Ground-state bootstrap of a Kerr oscillator with two-photon driving

A bosonic mode a has, with no cut-off on the number of quanta,
  H = a†²a² − 4a†a − (a†² + a²) − 0.1(a†³a + a†a³).
Bound its lowest eigenvalue E₀ on both sides.

Bounds, including derived ones, are rounded outwards (lower ones down, upper ones up). Widths and growth factors come from the printed numbers, and keep two significant digits.

Means are taken in a ground state, averaged over a → −a and complex conjugation, so they are real. The equation of motion is
  [a, H] = −0.3a†²a + 2a†a² − 0.1a³ − 2a† − 4a
For y(m, n) = ⟨a†ᵐaⁿ⟩, stationarity is the recursion
  −0.1(m − 3n) y(m + 2, n) + 2(m − n) y(m + 1, n + 1) − 0.1(3m − n) y(m, n + 2) + 0.1n(3n + 17) y(m + 1, n − 1) + (m − n)(m + n − 5) y(m, n) − 0.1m(3m + 17) y(m − 1, n + 1) + 0.1n(n − 1)(n + 8) y(m, n − 2) − 0.1m(m − 1)(m + 8) y(m − 2, n) = 0
Some of its first cases, as ⟨[O, H]⟩ = 0, are
  O = a²: −0.2⟨a⁴⟩ + 4⟨a†a³⟩ − 0.6⟨a†²a²⟩ − 6⟨a²⟩ − 4.6⟨a†a⟩ − 2 = 0
  O = a†a³: 4⟨a†²a⁴⟩ − 0.8⟨a†³a³⟩ + 2⟨a⁴⟩ − 2⟨a†a³⟩ − 7.8⟨a†²a²⟩ − 6.6⟨a†a⟩ = 0
  O = a⁴: −0.4⟨a⁶⟩ + 8⟨a†a⁵⟩ − 1.2⟨a†²a⁴⟩ − 4⟨a⁴⟩ − 11.6⟨a†a³⟩ − 14.4⟨a²⟩ = 0
  O = a†a⁵: −0.2⟨a†a⁷⟩ + 8⟨a†²a⁶⟩ − 1.4⟨a†³a⁵⟩ + 2⟨a⁶⟩ + 4⟨a†a⁵⟩ − 16⟨a†²a⁴⟩ − 26⟨a†a³⟩ = 0
No operator lowers the ground energy, so ⟨O†[H, O]⟩ ≥ 0:
  O = a: 0.4⟨a†a³⟩ − 2⟨a†²a²⟩ + 2⟨a²⟩ + 4⟨a†a⟩ ≥ 0
  O = a†: −0.4⟨a†a³⟩ + 2⟨a†²a²⟩ − 2.6⟨a²⟩ − 4 ≥ 0
  O = a†a: 0.4⟨a†a³⟩ + 4⟨a²⟩ ≥ 0
  O = a²: 0.8⟨a†²a⁴⟩ − 4⟨a†³a³⟩ + 4.6⟨a†a³⟩ + 6⟨a†²a²⟩ + 2⟨a²⟩ ≥ 0
  O = a†²: −0.8⟨a†²a⁴⟩ + 4⟨a†³a³⟩ − 8.6⟨a†a³⟩ + 18⟨a†²a²⟩ − 14.8⟨a²⟩ − 12 ≥ 0

For a short certificate, H equals −12.02 + v†Gv, where the positive pivots of G's Gaussian elimination show that it is a sum of squares:
  v = (a², a†a, a†², 1), G = [0.19873, 0.116, 0, −1.162; 0.116, 0.7306, −0.216, −2.50664; 0, −0.216, 0.07067, 0.594; −1.162, −2.50664, 0.594, 11.87866], pivots ≈ 0.20, 0.66, 2.9×10⁻⁴, 0.030
So E₀ ≥ −12.02.

By themselves, squares O†O with O above degree 2 add nothing, since their leading terms can't cancel. They count in the rows that impose both ⟨O†O⟩ ≥ 0 and ⟨O†[H, O]⟩ ≥ 0. The table has the least and greatest ⟨H⟩ that the constraints allow, for all O up to a degree, from exactly checked semidefinite duals. The width between them is relative to 0.435, the best upper bound's gain over the best coherent state, whose energy is about −11.25.

constraints | free moments | lower | upper | width | seconds
squares only | 5 | −11.983 | none | — | 0.02
both, degree 2 | 6 | −11.983 | −3.769 | 19 | 0.04
both, degree 3 | 8 | −11.779 | −10.254 | 3.5 | 0.08
both, degree 4 | 10 | −11.6873 | −11.585 | 0.24 | 0.09
both, degree 5 | 12 | −11.685248553 | −11.6799 | 0.012 | 0.1
both, degree 6 | 14 | −11.685248551 | −11.685248549 | 4.6×10⁻⁹ | 0.3

A trial state with 70 oscillator states gives E₀ ≤ −11.685248550. With constraints left out at degree 5, and a looser tolerance that alone can cost up to 5×10⁻⁹, each bound's distance from the opposite end of the best interval, [−11.685248551, −11.685248550], grows by the factor in brackets:

restriction | lower | upper
O above degree 2 only annihilates | −11.975 (×9.7×10⁷) | −4.036 (×1400)
O above degree 2 has at most one creation operator | −11.715 (×9.9×10⁶) | −11.417 (×50)
⟨O†[H, O]⟩ ≥ 0 only to degree 4, stationarity kept | −11.685248554 (×1.3) | −11.672 (×2.5)
⟨O†O⟩ only to degree 4 | −11.685248567 (×5.7) | −11.6798 (×1.0)

With ⟨H⟩ at most the trial state's energy, the constraints bound other means, beside uncertified values.

mean of | certified at degree 5 | an optimum with squares only
a†a | [3.91284, 3.91285] | 3.92
a†²a² | [13.73867, 13.73868] | 13.38
a†² + a² | [7.17424, 7.17425] | 7.13

The best coherent state, rounded to a = 1.9, gives E₀ ≤ −11.234. On the Fock states |1⟩, |3⟩, |5⟩, |7⟩, |9⟩,
  H = [−4, −1.1√6, 0, 0, 0; −1.1√6, −6, −2.6√5, 0, 0; 0, −2.6√5, 0, −1.5√42, 0; 0, 0, −1.5√42, 14, −10.2√2; 0, 0, 0, −10.2√2, 36],
and the vector (0.35, 1, 0.81, 0.37, 0.11) gives E₀ ≤ −11.643. The ratio ⟨a†²a²⟩/⟨a†a⟩² is in [0.8973, 0.8974], so the number distribution is narrower than Poisson's.